Replacing the long-range repulsion in a C₇H₅ anion with one triangle and one pentagon by a short-range lower bound

The neutral parent is C₇H₅, with the SMILES [CH2]C1=C2C=CC=C21. Its seven carbons, numbered in that order, have one π orbital each, and the eight bonds are 1–2–…–7, 2–7 and 3–7. The Hamiltonian is H = −t Σ hᵢⱼ + U Σ nᵢ↑nᵢ↓ + Σ Vᵢⱼ(nᵢ − 1)(nⱼ − 1), where hᵢⱼ = Σσ (c†ᵢσ cⱼσ + h.c.) hops along a bond. Here t = 2.4 eV and U = 11.26 eV. The geometry is idealized as flat, with bonds of 1.4 Å, regular rings and radial bonds from the rings. The last sum has each pair of atoms once. At r Å apart, Vᵢⱼ is Ohno's form U/√(1 + (Ur/14.4)²) rounded to 0.01 eV, which at the shortest distances gives 7.59 eV at 1.40 Å, 5.54 eV at 2.265 Å and 4.81 eV at 2.705 Å.

E₀ is the lowest energy of this finite Pariser–Parr–Pople model with eight π electrons. How much of the repulsion can a short-range model keep, while staying below it as an operator?

Bounds are rounded outwards (lower ones down, upper ones up), and the uniform repulsion W is rounded down. Errors come from the printed numbers.

Up to one-body terms the repulsion is ½Σᵢⱼ Vᵢⱼnᵢnⱼ, with Vᵢᵢ = U. Its rows for inequivalent atoms are:
atom 1: 11.26, 7.59, 4.81, 3.35, 2.92, 3.35, 4.81
atom 2: 7.59, 11.26, 7.59, 4.70, 4.00, 4.70, 7.59
atom 3: 4.81, 7.59, 11.26, 7.59, 5.54, 5.54, 7.59
atom 4: 3.35, 4.70, 7.59, 11.26, 7.59, 5.54, 5.54
atom 5: 2.92, 4.00, 5.54, 7.59, 11.26, 7.59, 5.54

Put xᵢ = nᵢ − ρᵢ, with ρ = (1.4, 0.89, 1.09, 1.2, 1.13, 1.2, 1.09) rounded from the symmetry-averaged density of H's numerical ground state, so that Σxᵢ = 0; all eigenvalues below are on such neutral vectors. If V − W is positive semidefinite on them, dropping ½x·(V − W)x can only lower the energy. This is Onsager's argument, and it leaves the repulsion W and a one-body potential. The simpler model's ground state, tried in the full H, also gives an upper bound. A uniform on-site W can be as large as V's least eigenvalue, 1.985 eV, whose charge pattern is (0.24, −0.55, 0.35, −0.37, 0.34, −0.37, 0.35). With W = 1.98 eV, the dropped term's mean in H's numerical ground state is spread over V's eigenvectors as follows.

eigenvalue v | ⟨x²⟩ along it | ½(v − 1.98)⟨x²⟩
1.985 | 0.7547 | 0.002
2.403 | 0.6677 | 0.141
2.835 | 0.6348 | 0.271
6.351 | 0.3523 | 0.770
6.987 | 0.2893 | 0.724
12.410 | 0.1315 | 0.686

A small semidefinite program then chooses, for each of two ranges, a W that is positive semidefinite on neutral vectors and makes that mean nearly least, and V − W ⪰ 0 is checked exactly after rounding. The table has one entry of each symmetry class where some W isn't 0.

atom or pair | V | W on-site | W up to one bond
1 | 11.26 | 6.53 | 7.57
2 | 11.26 | −0.04 | 3.48
3 | 11.26 | 2.76 | 4.86
4 | 11.26 | 1.10 | 5.71
5 | 11.26 | 3.49 | 4.08
1–2 | 7.59 | 0 | 1.95
2–3 | 7.59 | 0 | 1.07
3–4 | 7.59 | 0 | 2.05
3–7 | 7.59 | 0 | 1.20
4–5 | 7.59 | 0 | 1.45

Each interacting model's energy is certified by Cholesky factorization in every spin sector, in about 0.3 s. The best determinant found gives −6.971 eV, which is 0.738 eV above the last row's upper bound. Errors are measured from that bound, as shares of this correlation energy.

W | largest eigenvalue of V − W | dropped term's mean in H's state | Σ⟨nᵢ↑nᵢ↓⟩ in the simpler model | E₀ ≥ | E₀ ≤ | lower bound's error
none (Hartree) | 12.41 | 5.396 | 2.31 | −13.767 | −6.826 | 821%
uniform on-site | 10.43 | 2.594 | 2.15 | −10.589 | −7.344 | 390%
on-site | 9.86 | 2.027 | 2.14 | −10.004 | −7.355 | 311%
up to one bond | 5.33 | 0.433 | 2.07 | −8.175 | −7.671 | 63%
all of V | 0.00 | 0.000 | 2.06 | −7.710 | −7.709 | –

Cutting V off in the fluctuations x, while keeping the one-body potential, isn't safe. Taking U alone or U and the bonds' Vᵢⱼ as W leaves least eigenvalues of −9.28 and −11.02 eV in V − W, and gives energies of about 0.577 and −8.987 eV, the first of which is above E₀.